Anderson's cluster bound for the quantum Blume–Capel model on the infinite square lattice

Each site is bonded to its four nearest neighbours. For spins 1, H = Σ J SᵢᶻSⱼᶻ + Σ D (Sᵢᶻ)² − Σ h Sᵢˣ. Enclose the ground-state energy per site, e₀, for
  (a) J = −1; D = 1; h = 6
  (b) J = −1; D = 2; h = 2

Bounds are rounded outwards (lower ones down, upper ones up). Percentages come from the rounded numbers as printed.

(a) The lattice contains a square, with bonds 1–2, 1–4, 2–3, 3–4. Let K be the same model on this cluster, with J = −2; D = 1; h = 6. Its couplings total ΣJ = −8, ΣD = 4, Σh = 24, which is what H has for 4 sites, counting half of each bond at a site. The lattice's symmetries reach every site and every bond, so all copies of K add up to a multiple of H. Hence e₀ is at least K's lowest level divided by that number of sites.

To avoid roots, write each coefficient as ψ times √2 for every site with Sᶻ = 0. No off-diagonal element is positive, so by Perron–Frobenius some ground state is nonnegative and has every symmetry. Up to the site permutations (1 2 3 4) and (1 3), and flipping all spins, the amplitudes (with their weights) are ψ₁ on ↑↑↑↑ (2), ψ₂ on ↑↑↑0 (16), ψ₃ on ↑↑↑↓ (8), ψ₄ on ↑↑00 (32), ψ₅ on ↑↑0↓ (32), ψ₆ on ↑↑↓↓ (4), ψ₇ on ↑0↑0 (16), ψ₈ on ↑0↑↓ (16), ψ₉ on ↑000 (64), ψ₁₀ on ↑00↓ (32), ψ₁₁ on ↑0↓0 (16), ψ₁₂ on ↑↓↑↓ (2), ψ₁₃ on 0000 (16). The weight w counts the configurations that share an amplitude, times 2 for each site with Sᶻ = 0. K is symmetric for the squared norm Σ wψ², and ⟨K⟩ = Σ wψ(Kψ)/Σ wψ². On the amplitudes, K acts as
  (Kψ)₁ = −4ψ₁ − 24ψ₂
  (Kψ)₂ = −3ψ₁ − ψ₂ − 3ψ₃ − 12ψ₄ − 6ψ₇
  (Kψ)₃ = −6ψ₂ + 4ψ₃ − 12ψ₅ − 6ψ₈
  (Kψ)₄ = −6ψ₂ − 6ψ₅ − 12ψ₉
  (Kψ)₅ = −3ψ₃ − 6ψ₄ + 3ψ₅ − 3ψ₆ − 6ψ₁₀ − 6ψ₁₁
  (Kψ)₆ = −24ψ₅ + 4ψ₆
  (Kψ)₇ = −6ψ₂ + 2ψ₇ − 6ψ₈ − 12ψ₉
  (Kψ)₈ = −3ψ₃ − 6ψ₇ + 7ψ₈ − 12ψ₁₀ − 3ψ₁₂
  (Kψ)₉ = −6ψ₄ − 3ψ₇ + ψ₉ − 6ψ₁₀ − 3ψ₁₁ − 6ψ₁₃
  (Kψ)₁₀ = −6ψ₅ − 6ψ₈ − 12ψ₉ + 4ψ₁₀
  (Kψ)₁₁ = −12ψ₅ − 12ψ₉ + 2ψ₁₁
  (Kψ)₁₂ = −24ψ₈ + 12ψ₁₂
  (Kψ)₁₃ = −24ψ₉
For any positive ψ, the lowest level is a weighted average of the entry-by-entry ratios Kψ/ψ, as the overlap of ψ with that nonnegative ground state shows. So the least ratio is a lower bound (Barta). ψ = (88, 67, 45, 60, 47, 43, 53, 36, 55, 44, 51, 26, 59) gives Kψ = (−1960, −1504, −1002, −1344, −1053, −956, −1172, −807, −1235, −982, −1122, −552, −1320), so e₀ ≥ (−247/11)/4 = −247/44 ≥ −5.6137.

For an upper bound, give every site the unnormalized amplitudes (1, √2, 1) on ↑, 0, ↓, with ⟨Sᶻ⟩ = 0, ⟨(Sᶻ)²⟩ = 1/2 and ⟨Sˣ⟩ = 1. With 2 bonds per site, e₀ ≤ 1/2 − 6 = −11/2 = −5.5.

Hence −5.6137 ≤ e₀ ≤ −5.5, a gap of 1.8% of the trial energy's depth below the spectrum's mean (at 2/3).

(b) The lattice contains a square, with bonds 1–2, 1–4, 2–3, 3–4. Let K be the same model on this cluster, with J = −1; D = 1; h = 1. Its couplings total ΣJ = −4, ΣD = 4, Σh = 4, which is what H has for 2 sites.

Now
  (Kψ)₁ = −4ψ₂
  (Kψ)₂ = −(1/2)ψ₁ + ψ₂ − (1/2)ψ₃ − 2ψ₄ − ψ₇
  (Kψ)₃ = −ψ₂ + 4ψ₃ − 2ψ₅ − ψ₈
  (Kψ)₄ = −ψ₂ + ψ₄ − ψ₅ − 2ψ₉
  (Kψ)₅ = −(1/2)ψ₃ − ψ₄ + 3ψ₅ − (1/2)ψ₆ − ψ₁₀ − ψ₁₁
  (Kψ)₆ = −4ψ₅ + 4ψ₆
  (Kψ)₇ = −ψ₂ + 2ψ₇ − ψ₈ − 2ψ₉
  (Kψ)₈ = −(1/2)ψ₃ − ψ₇ + 5ψ₈ − 2ψ₁₀ − (1/2)ψ₁₂
  (Kψ)₉ = −ψ₄ − (1/2)ψ₇ + ψ₉ − ψ₁₀ − (1/2)ψ₁₁ − ψ₁₃
  (Kψ)₁₀ = −ψ₅ − ψ₈ − 2ψ₉ + 3ψ₁₀
  (Kψ)₁₁ = −2ψ₅ − 2ψ₉ + 2ψ₁₁
  (Kψ)₁₂ = −4ψ₈ + 8ψ₁₂
  (Kψ)₁₃ = −4ψ₉
ψ = (94, 61, 20, 59, 26, 16, 44, 16, 63, 30, 39, 7, 97) gives Kψ = (−244, −158, −49, −154, −68, −40, −115, −75/2, −329/2, −78, −100, −8, −252), so e₀ ≥ (−34/13)/2 = −17/13 ≥ −1.3077.

For an upper bound, give every site the unnormalized amplitudes (2, 3√2, 2) on ↑, 0, ↓, with ⟨Sᶻ⟩ = 0, ⟨(Sᶻ)²⟩ = 4/13 and ⟨Sˣ⟩ = 12/13. With 2 bonds per site, e₀ ≤ 2·(4/13) − 2·(12/13) = −16/13 ≤ −1.2307.

Hence −1.3077 ≤ e₀ ≤ −1.2307, a gap of 3.0% of the trial energy's depth below the spectrum's mean (at 4/3).